Choosing operators to bound an observable: the π electrons of acrolein with its C2–H7 bond stretched to 2.05 Å

Acrolein (C₃H₄O, SMILES C=CC=O, with its heavy atoms numbered from the left), with its C2–H7 bond stretched from 1.08 to 2.05 Å. Bond lengths in Å: C1–C2 1.33; C3–O 1.20. We keep 4 electrons in 4 delocalized RHF/6-31G* orbitals, named by their main parts, and freeze the other 26. Filled in the mean field: 1 = p(C2) + p(C3) + p(O), 2 = p(C1) + p(C2) − p(O). Empty: 3 = p(C1) − p(C2) − p(C3) + p(O), 4 = p(C1) − p(C2) + p(C3) − p(O).

Let a_p and b_p remove an up and a down electron from orbital p, and E_pq = a_p†a_q + b_p†b_q. Then H = Σ h_pq E_pq + ½ Σ (pq|rs) (E_pq E_rs − δ_qr E_ps) is defined by these rounded integrals, with h_pq = h_qp and (pq|rs) = (qp|rs) = (rs|pq). Any others are set to zero. That can drop small repulsion integrals, apart from their mean field, which we add to h. With that and the rounding, this H is only a model of the active space. Energies are in millihartree.
h11 = −1534, h22 = −1300, h33 = −1122, h44 = −1005, h12 = 50, h13 = 15, h14 = 22, h23 = 94, h24 = 29, h34 = 90
(11|11) = 486, (11|22) = 290, (11|33) = 363, (11|44) = 373, (22|22) = 394, (22|33) = 351, (22|44) = 360, (33|33) = 377, (33|44) = 378, (44|44) = 415
(12|12) = 82, (13|13) = 85, (14|14) = 68, (23|23) = 87, (24|24) = 72, (34|34) = 139
(11|12) = −98, (11|13) = 31, (11|14) = −20, (11|23) = −79, (11|24) = 6, (11|34) = −123, (22|12) = 48, (22|13) = −2, (22|14) = −17, (22|23) = 18, (22|24) = −21, (22|34) = 69, (33|12) = −5, (33|14) = 6, (33|23) = 3, (33|24) = 6, (33|34) = −9, (44|12) = 8, (44|13) = −36, (44|14) = 11, (44|23) = −27, (44|24) = −42, (44|34) = −14
(12|13) = −46, (12|14) = 20, (12|23) = 43, (12|24) = −32, (12|34) = 88, (13|14) = −56, (13|23) = −6, (13|24) = 50, (13|34) = −7, (14|23) = 38, (14|34) = −14, (23|24) = 39, (23|34) = 59, (24|34) = −15

E₀ is the lowest energy of this finite-basis H for 4 electrons with total spin 0. ⟨H⟩ is linear in the moments γ_pq = ⟨E_pq⟩ and Γ(pq|rs) = ⟨E_pq E_rs⟩ − δ_qr γ_ps, the spin-free one- and two-electron reduced density matrices (RDMs). As H is real, we can take the state to be real, with γ_pq = γ_qp and Γ(pq|rs) = Γ(rs|pq) = Γ(qp|sr). Minimizing ⟨H⟩ over all values of the moments that meet a chosen set of necessary conditions is a semidefinite program, and gives a lower bound (the variational 2-RDM method, or bootstrap).

Our operators are the excitations E_pq, the triplet excitations M_pq = √6 b_p†a_q, the singlet pairs S_pq = b_q a_p + b_p a_q, the triplet pairs T_pq = √6 a_q a_p, the hole pairs S† and T†, and c_p = √2 a_p and c†. The square roots only clear fractions. Averaging a state over all directions of its spin leaves γ and Γ unchanged, so we always do so, for trial states too. Then γ and Γ determine the averages of our operators' products. Normal ordering gives
⟨E_pq†E_rs⟩ = δ_pr γ_qs + Γ(qp|rs)
⟨M_pq†M_rs⟩ = 3δ_pr γ_qs − Γ(qp|rs) − 2Γ(qs|rp)
⟨S_pq†S_rs⟩ = Γ(pr|qs) + Γ(ps|qr)
For holes, add 2δ_pq w_rs + 2δ_rs w_pq − δ_ps w_rq − δ_rq w_ps to each Γ(pq|rs), where w = δ − γ.

The N-representability conditions that we impose are:
- Sum rules, two for the number of electrons and one for the total spin: Σ γ_pp = 4, Σ_r Γ(pq|rr) = 3γ_pq and Σ_r Γ(pr|rq) = 0.
- Box bounds: 0 ≤ γ_pp ≤ 2, 0 ≤ Γ(pp|qq) ≤ 4, and any other γ is within ±1 and Γ within ±2.
- ⟨A†A⟩ ≥ 0 for each single operator A above.
- The square O†O has ⟨O†O⟩ ≥ 0 for every real combination O of the operators in a chosen basis, so that their moment matrix ⟨A†B⟩ is positive semidefinite. It has a block for each type of operator, and the constant 1 counts as type E. Complete blocks give the P (S, T), Q (S†, T†) and G (E, M) conditions.

This H is small enough to diagonalize, so we do that first. To make a trial state, we take the main kets of the exact lowest state, and optimize and round their amplitudes. This trial state, which we don't normalize, gives an upper bound. In its kets, pq creates the singlet pair a_p†b_q† + a_q†b_p†, and pp creates a_p†b_p†.
ψ = 500|11 22⟩ − 78|11 33⟩ − 51|22 33⟩ − 38|11 44⟩ − 35|22 44⟩ − 34|11 34⟩ + 34|22 34⟩ + 26|12 34⟩ + 17|33 44⟩ + 15|11 23⟩ − 9|12 33⟩ − 9|13 22⟩ − 8|13 24⟩ + 8|14 22⟩ − 5|11 24⟩ − 4|23 44⟩ + 3|24 33⟩
Its energy is U ≈ −3848.595, and its correlation energy, counted from its first ket, is 57. The orbitals hold 1.94, 1.91, 0.10 and 0.05 electrons. By the gap we mean U minus the lower bound, and by a gain or loss a rise or fall of the lower bound. We also solve with complete blocks beforehand, and use that bound and E₀ to judge our progress and decide when to stop.

We want to bound X = γ23 in the lowest state with this number and spin. It is the density matrix's element between orbitals 2 and 3, and is 0.046 in ψ. That lowest state has ⟨H⟩ ≤ U, so we add that to the conditions, and find the least and the greatest X that they allow. We start from 16 operators, and add 7 by a greedy search for the energy's bound. That gives this basis:
Complete blocks: S, T
Block S†: all but S24†, S33† and S44†

We first find the interval that complete blocks allow, so that we can stop if ours gets nearly as narrow. At each step we look for single operators or groups of up to three that would rule out the solution at either end, and shortlist them by cheap estimates that use ψ. We try each candidate by solving for both ends again, and keep the one that narrows the interval most per operator. Those that we show or work through are picked afterwards: the winner, the best for each end and for the energy, and a sample that favours the better ones. We give each with the lowest eigenvalue that its block would have at each end's solution, and with what it would gain for the energy's own lower bound. The ends are rounded outwards, and their rises and falls follow from the rounded ends. Choices are made before rounding, and ties or very near ties are broken arbitrarily. Gains, losses and computed bounds follow from the rounded gaps, so a very small gain or loss shows as zero. Moments, matrix entries, weights and other diagnostics are each rounded from unrounded values, so they can disagree in the last digits, or show as zero when small. Numbers are computed in floating point unless they are called proved. Proved bounds are also rounded outwards, and the proof rounds U up. By the minimizer we mean the optimal moments, taken near their analytic centre if they aren't unique.

Step 1. Now −0.469 ≤ X ≤ 0.412, and the gap is 39.0. We try 10 candidates, and show 5.
The solution with the least X has γ23 = −0.47 (0.05 in ψ; coefficient 188 in ⟨H⟩, counting every term with this moment), Γ(33|33) = 0.41 (0.07 in ψ), γ22 = 1.69, γ33 = 0.48, Γ(22|33) = 0.44, Γ(23|32) = −0.09 and Γ(23|33) = 0.09. For O = M33 + 0.4 M32,
⟨O†O⟩ = [3γ33 − 3Γ(33|33)] + 0.16[3γ22 − 2Γ(22|33) − Γ(23|32)] + 0.8[3γ23 − 3Γ(23|33)] = 0.21 + 0.68 − 1.34 = −0.45, against 1.1 in ψ.
add | eigenvalue at the least X | at the greatest | rise of the least X | fall of the greatest | gain for the energy
M11, M12, M14 | −0.57 | −0.046 | 0.073 | 0.002 | 1.0
M12, M21, M31 | −0.33 | −0.22 | 0.038 | 0.016 | 2.9
M13, M21, M31 | −0.83 | −0.39 | 0.070 | 0.023 | 0.0
M32, M33 | −0.40 | −0.035 | 0.039 | 0.002 | 0.0
S33† | −0.92 | −0.43 | 0.206 | 0.086 | 14.1
We keep S33†.

Step 2. Now −0.263 ≤ X ≤ 0.326, and the gap is 24.93. We try 9 candidates, and show 5.
The solution with the least X has Γ(13|24) = −0.67 (−0.16 in ψ; coefficient 100 in ⟨H⟩) and γ23 = −0.26 (0.05 in ψ; coefficient 188 in ⟨H⟩). For A = S24†, B = S12† and C = S34†,
⟨A†A⟩ = 2 − γ22 − γ44 + Γ(22|44) + Γ(24|42) = 0.08
⟨A†B⟩ = −γ14 + Γ(12|24) + Γ(14|22) = 0.084, ⟨B†B⟩ = 2 − γ11 − γ22 + Γ(11|22) + Γ(12|21) = 0.07
⟨A†C⟩ = −γ23 + Γ(23|44) + Γ(24|43) = 0.27, ⟨B†C⟩ = Γ(13|24) + Γ(14|23) = −0.19, ⟨C†C⟩ = 2 − γ33 − γ44 + Γ(33|44) + Γ(34|43) = 1.78
So O = A − 0.9B − 0.2C has ⟨O†O⟩ = −0.12, against 0.092 in ψ.
add | at the least | at the greatest | rise | fall | energy
E13, E24, E31 | −0.14 | −0.19 | 0.017 | 0.039 | 6.68
E13, E42 | −0.072 | −0.16 | 0.004 | 0.030 | 4.20
E24, E31, E42 | −0.16 | −0.18 | 0.018 | 0.040 | 6.47
S24† | −0.12 | −0.16 | 0.028 | 0.008 | 1.22
S44† | −0.14 | −0.12 | 0.053 | 0.057 | 8.78
We keep S44†.

Step 3. Now −0.210 ≤ X ≤ 0.269, and the gap is 16.15. We try 8 candidates, and show 7.
The solution with the least X has Γ(13|24) = −0.65 (−0.16 in ψ; coefficient 100 in ⟨H⟩), Γ(12|31) = 0.23 (−0.04 in ψ; coefficient −92 in ⟨H⟩), γ11 = 1.88, γ14 = −0.03, γ44 = 0.10, Γ(12|21) = −1.84, Γ(12|24) = 0.04, Γ(13|31) = −0.02 and Γ(24|42) = 0.02. For O = E24 − 0.6 E21 + 0.4 E31,
⟨O†O⟩ = [γ44 + Γ(24|42)] + 0.36[γ11 + Γ(12|21)] + 0.16[γ11 + Γ(13|31)] − 1.2[γ14 + Γ(12|24)] + 0.8Γ(13|24) − 0.48Γ(12|31) = 0.12 + 0.01 + 0.30 − 0.01 − 0.52 − 0.11 = −0.21, against 0.26 in ψ.
add | at the least | at the greatest | rise | fall | energy
E13, E31, E42 | −0.089 | −0.17 | 0.009 | 0.050 | 4.48
E13, E42 | −0.072 | −0.14 | 0.006 | 0.035 | 3.39
E21, E24, E31 | −0.15 | −0.13 | 0.050 | 0.040 | 5.65
E24, E31 | −0.11 | −0.13 | 0.015 | 0.034 | 3.88
M14, M21, M32 | 0.056 | −0.26 | 0.000 | 0.008 | 0.08
M14, M22, M32 | −0.21 | 0.020 | 0.023 | 0.000 | 0.25
S24† | −0.12 | −0.18 | 0.021 | 0.013 | 1.62
We keep S24†.

Step 4. Now −0.189 ≤ X ≤ 0.256, and the gap is 14.53. We try 16 candidates, and show 7.
The solution with the greatest X has Γ(12|24) = 0.069 (−0.02 in ψ; coefficient −64 in ⟨H⟩), Γ(12|21) = −1.887 (−1.83 in ψ; coefficient 82 in ⟨H⟩), γ11 = 1.930, γ14 = 0.022, γ44 = 0.07 and Γ(24|42) = 0.00. For O = E21 − 0.9 E24,
⟨O†O⟩ = [γ11 + Γ(12|21)] + 0.81[γ44 + Γ(24|42)] − 1.8[γ14 + Γ(12|24)] = 0.043 + 0.057 − 0.164 = −0.064, against 0.12 in ψ.
add | at the least | at the greatest | rise | fall | energy
E12, E21 | −0.027 | −0.012 | 0.005 | 0.001 | 0.38
E13, E24, E31 | −0.15 | −0.17 | 0.052 | 0.054 | 6.62
E13, E24, E42 | −0.14 | −0.17 | 0.044 | 0.046 | 5.73
E13, E42 | −0.12 | −0.14 | 0.030 | 0.039 | 4.86
E21, E24 | −0.023 | −0.038 | 0.002 | 0.007 | 0.00
E24, E31 | −0.13 | −0.14 | 0.041 | 0.044 | 5.52
M34, M43 | −0.078 | −0.087 | 0.005 | 0.010 | 1.18
We keep E24 and E31.

Step 5. Now −0.148 ≤ X ≤ 0.212, and the gap is 9.01. We try 22 candidates, and show 6.
The solution with the greatest X has Γ(13|24) = −0.340 (−0.16 in ψ; coefficient 100 in ⟨H⟩), Γ(13|42) = −0.007 (0.026 in ψ; coefficient 100 in ⟨H⟩), Γ(24|24) = −0.22 (−0.15 in ψ; coefficient 72 in ⟨H⟩), γ22 = 1.89, γ33 = 0.107, γ44 = 0.064, Γ(13|31) = −0.044 and Γ(24|42) = −0.002. For O = E13 + 0.7 E24 + 0.3 E42,
⟨O†O⟩ = [γ33 + Γ(13|31)] + 0.49[γ44 + Γ(24|42)] + 0.09[γ22 + Γ(24|42)] + 1.4Γ(13|42) + 0.6Γ(13|24) + 0.42Γ(24|24) = 0.063 + 0.030 + 0.170 − 0.010 − 0.204 − 0.092 = −0.043, against 0.11 in ψ.
add | at the least | at the greatest | rise | fall | energy
E13 | −0.025 | −0.035 | 0.011 | 0.010 | 1.10
E13, E42 | −0.10 | −0.11 | 0.034 | 0.031 | 2.95
E21 | −0.043 | −0.029 | 0.008 | 0.003 | 0.57
E22 | −0.00062 | −0.0030 | 0.000 | 0.001 | 0.00
M34, M42, M43 | −0.087 | −0.12 | 0.004 | 0.014 | 0.81
M34, M43 | −0.067 | −0.084 | 0.003 | 0.010 | 0.81
We keep E13 and E42.

Step 6. Now −0.114 ≤ X ≤ 0.181, and the gap is 6.06. We try 20 candidates, and show 6.
The solution with the greatest X has Γ(13|24) = −0.30 (−0.16 in ψ; coefficient 100 in ⟨H⟩) and Γ(13|42) = 0.050 (0.026 in ψ; coefficient 100 in ⟨H⟩). For A = E24, B = E13, C = E31 and D = E32,
⟨A†A⟩ = γ44 + Γ(24|42) = 0.057
⟨A†B⟩ = Γ(13|42) = 0.050, ⟨B†B⟩ = γ33 + Γ(13|31) = 0.065
⟨A†C⟩ = Γ(13|24) = −0.296, ⟨B†C⟩ = Γ(13|13) = −0.19, ⟨C†C⟩ = γ11 + Γ(13|31) = 1.90
⟨A†D⟩ = Γ(23|24) = −0.158, ⟨B†D⟩ = Γ(13|23) = 0.05, ⟨C†D⟩ = γ12 + Γ(13|32) = 0.01, ⟨D†D⟩ = γ22 + Γ(23|32) = 1.88
So O = A − 0.4B + 0.1C + 0.1D has ⟨O†O⟩ = −0.014, against 0.014 in ψ.
add | at the least | at the greatest | rise | fall | energy
E11, E23, E32 | −0.034 | −0.024 | 0.014 | 0.017 | 1.35
E14 | −0.0055 | −0.0095 | 0.000 | 0.002 | 0.09
E14, E41 | −0.028 | −0.029 | 0.007 | 0.020 | 0.94
E23, E32 | −0.019 | −0.020 | 0.004 | 0.012 | 1.24
E32 | −0.0049 | −0.013 | 0.003 | 0.007 | 0.35
M34, M43 | −0.011 | −0.041 | 0.000 | 0.005 | 0.07
We keep E14 and E41.

Step 7. Now −0.107 ≤ X ≤ 0.161, and the gap is 5.12. We try 19 candidates, and show 8.
The solution with the least X has γ24 = 0.034 (−0.02 in ψ; coefficient 58 in ⟨H⟩), γ11 = 1.92, γ22 = 1.902, γ44 = 0.068, Γ(12|14) = 0.01, Γ(12|21) = −1.868, Γ(12|41) = 0.004, Γ(14|14) = −0.247 and Γ(14|41) = −0.017. For O = E14 − 0.8 E12 + 0.1 E41,
⟨O†O⟩ = [γ44 + Γ(14|41)] + 0.64[γ22 + Γ(12|21)] + 0.01[γ11 + Γ(14|41)] − 1.6[γ24 + Γ(12|41)] + 0.2Γ(14|14) − 0.16Γ(12|14) = 0.051 + 0.022 + 0.019 − 0.061 − 0.049 − 0.002 = −0.020, against 0.065 in ψ.
add | at the least | at the greatest | rise | fall | energy
1 | −0.0043 | −0.0062 | 0.003 | 0.005 | 0.33
E11 | −0.0060 | −0.0093 | 0.004 | 0.007 | 0.47
E12 | −0.029 | −0.029 | 0.010 | 0.007 | 0.67
E21 | −0.028 | −0.011 | 0.010 | 0.002 | 0.42
E23 | −0.0023 | −0.0019 | 0.001 | 0.001 | 0.03
E43 | −0.017 | −0.010 | 0.007 | 0.002 | 0.37
E44 | −0.00011 | −0.00080 | 0.000 | 0.000 | 0.00
M34, M42, M43 | 0.011 | −0.044 | 0.000 | 0.003 | 0.02
We keep E12.

Step 8. Now −0.097 ≤ X ≤ 0.154, and the gap is 4.45. We try 17 candidates, and show 8.
The solution with the least X has Γ(12|31) = 0.112 (−0.04 in ψ; coefficient −92 in ⟨H⟩), Γ(13|24) = −0.278 (−0.16 in ψ; coefficient 100 in ⟨H⟩), Γ(12|24) = 0.009 (−0.018 in ψ; coefficient −64 in ⟨H⟩), γ11 = 1.928, γ14 = 0.029, γ44 = 0.064, Γ(12|21) = −1.875, Γ(13|31) = −0.02 and Γ(24|42) = 0.002. For O = E24 − 0.8 E21 + 0.2 E31,
⟨O†O⟩ = [γ44 + Γ(24|42)] + 0.64[γ11 + Γ(12|21)] + 0.04[γ11 + Γ(13|31)] − 1.6[γ14 + Γ(12|24)] + 0.4Γ(13|24) − 0.32Γ(12|31) = 0.066 + 0.034 + 0.076 − 0.061 − 0.111 − 0.036 = −0.032, against 0.12 in ψ.
add | at the least | at the greatest | rise | fall | energy
E11 | −0.0065 | −0.0079 | 0.005 | 0.007 | 0.42
E21 | −0.031 | −0.00060 | 0.010 | 0.001 | 0.27
E22 | −0.0025 | −0.0061 | 0.001 | 0.005 | 0.21
E33 | −0.0093 | −0.00034 | 0.004 | 0.000 | 0.11
E34 | −0.020 | −0.0033 | 0.010 | 0.001 | 0.35
E43 | −0.024 | −0.0032 | 0.013 | 0.001 | 0.49
M34, M43 | −0.0074 | −0.038 | 0.000 | 0.003 | 0.07
M34, M43, M44 | −0.010 | −0.042 | 0.000 | 0.003 | 0.07
We keep E43.

Step 9. Now −0.084 ≤ X ≤ 0.153, and the gap is 3.96. We try 17 candidates, and show 8.
The solution with the greatest X has Γ(33|44) = 0.086 (0.04 in ψ), γ33 = 0.101, γ44 = 0.059, Γ(34|34) = 0.033 and Γ(34|43) = −0.012. For O = M34 + 0.6 M43,
⟨O†O⟩ = [3γ44 − 2Γ(33|44) − Γ(34|43)] + 0.36[3γ33 − 2Γ(33|44) − Γ(34|43)] − 3.6Γ(34|34) = 0.017 + 0.051 − 0.119 = −0.051, against 0.010 in ψ.
add | at the least | at the greatest | rise | fall | energy
1 | −0.0054 | −0.0065 | 0.006 | 0.007 | 0.36
E11 | −0.0060 | −0.0079 | 0.006 | 0.008 | 0.41
E21 | −0.0054 | −0.00011 | 0.002 | 0.001 | 0.02
E21, E34 | −0.013 | −0.00079 | 0.005 | 0.001 | 0.06
E33 | −0.0017 | −0.0015 | 0.001 | 0.002 | 0.05
E34 | −0.0078 | −0.00068 | 0.003 | 0.001 | 0.04
E44 | −0.00029 | −0.000063 | 0.000 | 0.001 | 0.00
M34, M43 | 0.0025 | −0.037 | 0.000 | 0.003 | 0.05
We keep E11.

Step 10. Now −0.078 ≤ X ≤ 0.145, and the gap is 3.55. We try 16 candidates, and show 6.
add | at the least | at the greatest | rise | fall | energy
E21 | −0.0033 | −0.000013 | 0.002 | 0.000 | 0.02
E22, E23, E32 | −0.016 | −0.018 | 0.005 | 0.005 | 0.17
E22, E23, E34 | −0.020 | −0.0065 | 0.007 | 0.004 | 0.24
E22, E34 | −0.014 | −0.0060 | 0.006 | 0.004 | 0.23
E23 | −0.0043 | −0.00065 | 0.002 | 0.000 | 0.02
E44 | −0.00028 | −0.000001 | 0.001 | 0.000 | 0.01
We keep E22 and E34.

Step 11. Now −0.072 ≤ X ≤ 0.141, and the gap is 3.32. We try 12 candidates, and show 7.
The solution with the least X has Γ(33|44) = 0.08 (0.04 in ψ). For A = M34, B = M43 and C = M24,
⟨A†A⟩ = 3γ44 − 2Γ(33|44) − Γ(34|43) = 0.037
⟨A†B⟩ = −3Γ(34|34) = −0.090, ⟨B†B⟩ = 3γ33 − 2Γ(33|44) − Γ(34|43) = 0.159
⟨A†C⟩ = −2Γ(23|44) − Γ(24|43) = −0.007, ⟨B†C⟩ = −3Γ(24|34) = −0.030, ⟨C†C⟩ = 3γ44 − 2Γ(22|44) − Γ(24|42) = 0.12
So O = A + 0.6B + 0.2C has ⟨O†O⟩ = −0.019, against 0.017 in ψ.
add | at the least | at the greatest | rise | fall | energy
E23 | −0.0031 | −0.0012 | 0.001 | 0.000 | 0.01
E23, E32 | −0.0069 | −0.017 | 0.005 | 0.003 | 0.22
E32 | −0.0038 | −0.0039 | 0.003 | 0.002 | 0.15
E33 | −0.0026 | −0.0014 | 0.001 | 0.001 | 0.10
E44 | −0.000040 | −0.00014 | 0.000 | 0.000 | 0.01
M12, M21, M22 | 0.0012 | −0.010 | 0.000 | 0.000 | 0.14
M24, M34, M43 | −0.014 | −0.028 | 0.000 | 0.002 | 0.13
We keep E32.

Step 12. Now −0.069 ≤ X ≤ 0.139, and the gap is 3.17. We try 8 candidates, and show 7.
The solution with the greatest X has Γ(33|44) = 0.08 (0.04 in ψ). For A = M34 and B = M43,
⟨A†A⟩ = 3γ44 − 2Γ(33|44) − Γ(34|43) = 0.030
⟨A†B⟩ = −3Γ(34|34) = −0.086, ⟨B†B⟩ = 3γ33 − 2Γ(33|44) − Γ(34|43) = 0.169
So O = A + 0.5B has ⟨O†O⟩ = −0.014, against 0.0088 in ψ.
add | at the least | at the greatest | rise | fall | energy
1 | −0.00061 | −0.00051 | 0.001 | 0.000 | 0.03
E21 | −0.0083 | −0.0028 | 0.004 | 0.000 | 0.14
E23 | −0.0036 | −0.0065 | 0.002 | 0.001 | 0.07
E33 | −0.0018 | −0.0013 | 0.002 | 0.001 | 0.08
E44 | −0.000029 | −0.000061 | 0.000 | 0.000 | 0.01
M34, M42, M43 | −0.0048 | −0.019 | 0.000 | 0.001 | 0.05
M34, M43 | −0.0022 | −0.011 | 0.000 | 0.000 | 0.05
We keep E21.

Step 13. Now −0.065 ≤ X ≤ 0.139, and the gap is 3.03. We try 7 candidates.
The solution with the greatest X has Γ(33|44) = 0.09 (0.04 in ψ). For A = M34, B = M43 and C = M21,
⟨A†A⟩ = 3γ44 − 2Γ(33|44) − Γ(34|43) = 0.025
⟨A†B⟩ = −3Γ(34|34) = −0.088, ⟨B†B⟩ = 3γ33 − 2Γ(33|44) − Γ(34|43) = 0.16
⟨A†C⟩ = −Γ(12|34) − 2Γ(14|32) = 0.03, ⟨B†C⟩ = −Γ(12|43) − 2Γ(13|42) = −0.03, ⟨C†C⟩ = 3γ11 − 2Γ(11|22) − Γ(12|21) = 0.18
So O = A + 0.5B − 0.1C has ⟨O†O⟩ = −0.024, against 0.0092 in ψ.
add | at the least | at the greatest | rise | fall | energy
1 | −0.00036 | −0.00047 | 0.001 | 0.001 | 0.03
E23 | −0.0075 | −0.0091 | 0.004 | 0.003 | 0.15
E33 | −0.00062 | −0.0010 | 0.001 | 0.001 | 0.05
E44 | −0.000092 | −0.00013 | 0.000 | 0.001 | 0.01
M21, M34, M43 | −0.019 | −0.020 | 0.002 | 0.002 | 0.16
M22, M34, M43 | −0.018 | −0.021 | 0.002 | 0.002 | 0.15
M34, M43 | −0.018 | −0.019 | 0.001 | 0.002 | 0.15
We keep E23.

Step 14. Now −0.061 ≤ X ≤ 0.136, and the gap is 2.877. We try 8 candidates, and show 6.
The solution with the least X has Γ(33|44) = 0.08 (0.04 in ψ). For A = M34 and B = M43,
⟨A†A⟩ = 3γ44 − 2Γ(33|44) − Γ(34|43) = 0.029
⟨A†B⟩ = −3Γ(34|34) = −0.074, ⟨B†B⟩ = 3γ33 − 2Γ(33|44) − Γ(34|43) = 0.144
So O = A + 0.5B has ⟨O†O⟩ = −0.0090, against 0.0088 in ψ.
add | at the least | at the greatest | rise | fall | energy
1 | −0.00065 | −0.00060 | 0.000 | 0.001 | 0.015
E33 | −0.00046 | −0.00071 | 0.000 | 0.001 | 0.011
E44 | −0.00081 | −0.00044 | 0.001 | 0.001 | 0.017
M21, M34, M43 | −0.0086 | −0.000068 | 0.001 | 0.000 | 0.070
M34, M42, M43 | −0.0089 | −0.0059 | 0.001 | 0.001 | 0.063
M34, M43 | −0.0069 | 0.0009 | 0.000 | 0.000 | 0.055
We keep E44.

Step 15. Now −0.060 ≤ X ≤ 0.135, and the gap is 2.860. We try 7 candidates.
The solution with the least X has Γ(33|44) = 0.08 (0.04 in ψ). For A = M34, B = M43 and C = M24,
⟨A†A⟩ = 3γ44 − 2Γ(33|44) − Γ(34|43) = 0.028
⟨A†B⟩ = −3Γ(34|34) = −0.072, ⟨B†B⟩ = 3γ33 − 2Γ(33|44) − Γ(34|43) = 0.141
⟨A†C⟩ = −2Γ(23|44) − Γ(24|43) = −0.004, ⟨B†C⟩ = −3Γ(24|34) = −0.03, ⟨C†C⟩ = 3γ44 − 2Γ(22|44) − Γ(24|42) = 0.13
So O = A + 0.5B + 0.1C has ⟨O†O⟩ = −0.011, against 0.011 in ψ.
add | at the least | at the greatest | rise | fall | energy
E33 | −0.000062 | −0.00038 | 0.000 | 0.001 | 0.014
1 | −0.000060 | −0.00032 | 0.000 | 0.001 | 0.014
M14, M34, M43 | −0.0089 | 0.0008 | 0.001 | 0.000 | 0.068
M21, M34, M43 | −0.0085 | 0.0002 | 0.001 | 0.000 | 0.073
M24, M34, M43 | −0.0085 | 0.0003 | 0.001 | 0.000 | 0.057
M34, M42, M43 | −0.0087 | −0.0054 | 0.001 | 0.001 | 0.065
M34, M43 | −0.0068 | 0.0011 | 0.000 | 0.000 | 0.057
We keep E33.

We have added 19 operators. We stop here, because our limited search finds no candidate that gains much per operator, though a wider one might. A greedy search for the energy's bound, in which we allow larger groups, would have added E11, E12, E13, E14, E21, E22, E23, E24, E31, E32, E34, E41, E42, E43, S24†, S33† and S44† instead. It takes one more step, which we undo because it gains less per operator than this search's threshold for a last step, about 1.4% of the gap. For X the threshold was 0.4% of the interval's width, so the comparison isn't on equal terms.
basis | least X | greatest X | energy's gap
chosen for X | −0.060 | 0.134 | 2.846
chosen for the energy | −0.061 | 0.136 | 2.877
complete | −0.027 | 0.104 | 1.257

For a proof, we bound H + fX from below with our basis, where 1/|f| is about the multiplier of the energy condition at each end. The certificates, rounded to rational numbers and verified in exact arithmetic, prove that in every state with this number and spin:
⟨H⟩ + 58X ≥ −3852.07, so ⟨H⟩ ≤ −3848.59 gives X ≥ −0.060.
⟨H⟩ − 59X ≥ −3856.50, so ⟨H⟩ ≤ −3848.59 gives X ≤ 0.135.
So we have proved −0.060 ≤ X ≤ 0.135 in the lowest state of this H with this number and spin. The exact state from our earlier diagonalization has X ≈ 0.046.